Lower bounds from spin-reflection positivity for a C₁₂H₈ hydrocarbon with two squares and one hexagon in the Hubbard model

The molecule is C₁₂H₈, with the SMILES C=C1C(=C)C2=CC=C2C2=C1C=C2. Its 12 carbons, numbered in that order, have one π orbital each, and the 14 bonds are 1–2–3–4, 5–6–…–12, 2–10, 3–5, 5–8 and 9–12. The Hamiltonian is H = −Σ tᵢⱼhᵢⱼ + U Σ nᵢ↑nᵢ↓, where hᵢⱼ = Σσ (c†ᵢσ cⱼσ + h.c.) hops along a bond. The hopping tᵢⱼ is 1.1 on 1–2 and 3–4, 0.9 on 2–3, 2–10, 3–5 and 8–9, and 1 on the other bonds, with U = 1.5.

E(M) is the lowest energy of this finite lattice model with 12 π electrons and Sᶻ = M, that is, with total spin at least M. We certify these energies and the spin gap.

Bounds are rounded outwards (lower ones down, upper ones up), unless marked ≈. Differences and percentages come from the printed numbers.

Atoms 1, 3, 6, 8, 10 and 12 form one sublattice, against six in the other, and we start from half the difference, M = 0. Exchange particles and holes for the down spins, with a sign on one sublattice. A state becomes a 924×924 matrix W, indexed by the occupations a of six up electrons and b of six down holes. H acts as L(W) = TW + WT + D∘W, where T is the spinless hopping, ∘ multiplies entries, and D(a, b) = 9 − 1.5a·b. The cross term is minus a Gram matrix.

Replacing a Hermitian W by |W| can't raise that term and changes no other, so some lowest state has W₀ ⪰ 0 (Lieb). If W ≻ 0 and L(W) ⪰ eW, then E(0) tr(W₀W) = tr(W₀L(W)) ≥ e tr(W₀W). This matrix form of Barta's bound needs only 924×924 factorizations for 853,776 amplitudes. The Hückel levels are ±2.4905, ±1.9384, ±1.6732, ±0.8491, ±0.4238 and 0 (twice). W = 1 has L(W) = 2T, so the lowest six give e ≈ 2×(−7.3750) = −14.7500. The best determinant found gives −10.61614 and a converged Lanczos vector −11.03650. Errors below are measured from the latter, as shares of the correlation energy between the two, 0.42036.

The matrix exp(−βT) is a projected spin-density-wave state, and multiplying its entries by exp(−gD), a Gutzwiller factor, keeps it positive. With tr W² = 1 and δ = 10⁻⁷ added to the diagonal, the largest e and the Rayleigh quotient bracket E(0) (a dash is below −100):

β | g = 0 | g = 0.05 | g = 0.1 | g = 0.2 | g = 0.3
0.3 | [−12.6, −6.9] | [−12.7, −6.6] | [−12.8, −6.3] | [−13.0, −5.6] | [−13.2, −5.0]
0.5 | [−11.90, −9.1] | [−11.99, −8.8] | [−12.1, −8.6] | [−12.4, −7.9] | [−12.6, −7.2]
0.7 | [−18.1, −10.06] | [−11.71, −9.9] | [−11.70, −9.7] | [−11.91, −9.3] | [−12.2, −8.7]
1.5 | [–, −10.63] | [−40, −10.76] | [−18.1, −10.83] | [−11.38, −10.79] | [−11.58, −10.51]
3 | [–, −10.57] | [−55, −10.75] | [−30, −10.88] | [−23, −10.967] | [−19.7, −10.81]
10 | [–, −10.50] | [–, −10.70] | [–, −10.83] | [−86, −10.937] | [−83, −10.81]

The best lower bound here, at β = 1.5 and g = 0.2, errs by 82%, and the best upper bound, at β = 3 and g = 0.2, by 17%. The latter state's own lower bound is worse than that of W = 1. Lanczos vectors grown from W = 1 needn't be positive, so δ is tuned for their lower bounds.

steps | least eigenvalue of W | δ | E(0) ≥ | error | E(0) ≤ | error
4 | −0.03 | 0.1 | −12.87 | 436% | −8.958 | 494%
8 | −0.007 | 0.03 | −11.45 | 98% | −10.783 | 60%
12 | −0.005 | 0.1 | −12.35 | 312% | −10.989 | 11%
16 | −0.002 | 0.01 | −11.97 | 222% | −11.0298 | 1.6%
24 | −10⁻⁴ | 3×10⁻⁴ | −11.18 | 34% | −11.03646 | 0.0095%
32 | −3×10⁻⁶ | 3×10⁻⁵ | −11.0424 | 1.4% | −11.03649 | 0.0024%

After 95 Lanczos steps, W's eigenvalues begin 0.661, 0.653, 0.142, 0.139 and 0.120. With δ = 10⁻⁷ it proves −11.03652 ≤ E(0) ≤ −11.03650, in 11 s. Other sectors go the same way.

M | size of W | free electrons | E(M) ≥ | E(M) ≤ | E(M) − E(M − 1)
0 | 924 | −14.7500 | −11.0366 | −11.0365 | –
1 | 792 | −14.7500 | −11.0184 | −11.0183 | [0.0181, 0.0183]
2 | 495 | −13.9024 | −10.4272 | −10.4271 | [0.5911, 0.5913]
3 | 220 | −12.2042 | −9.2045 | −9.2044 | [1.2226, 1.2228]
4 | 66 | −8.8578 | −6.6767 | −6.6766 | [2.5277, 2.5279]
5 | 12 | −4.9810 | −3.7218 | −3.7217 | [2.9548, 2.9550]
6 | 1 | 0.0000 | 0.0000 | 0.0000 | [3.7217, 3.7218]

So the ground state is a singlet, and the lowest state of higher spin is 0.0181 to 0.0183 above it, against 0.0000 for free electrons.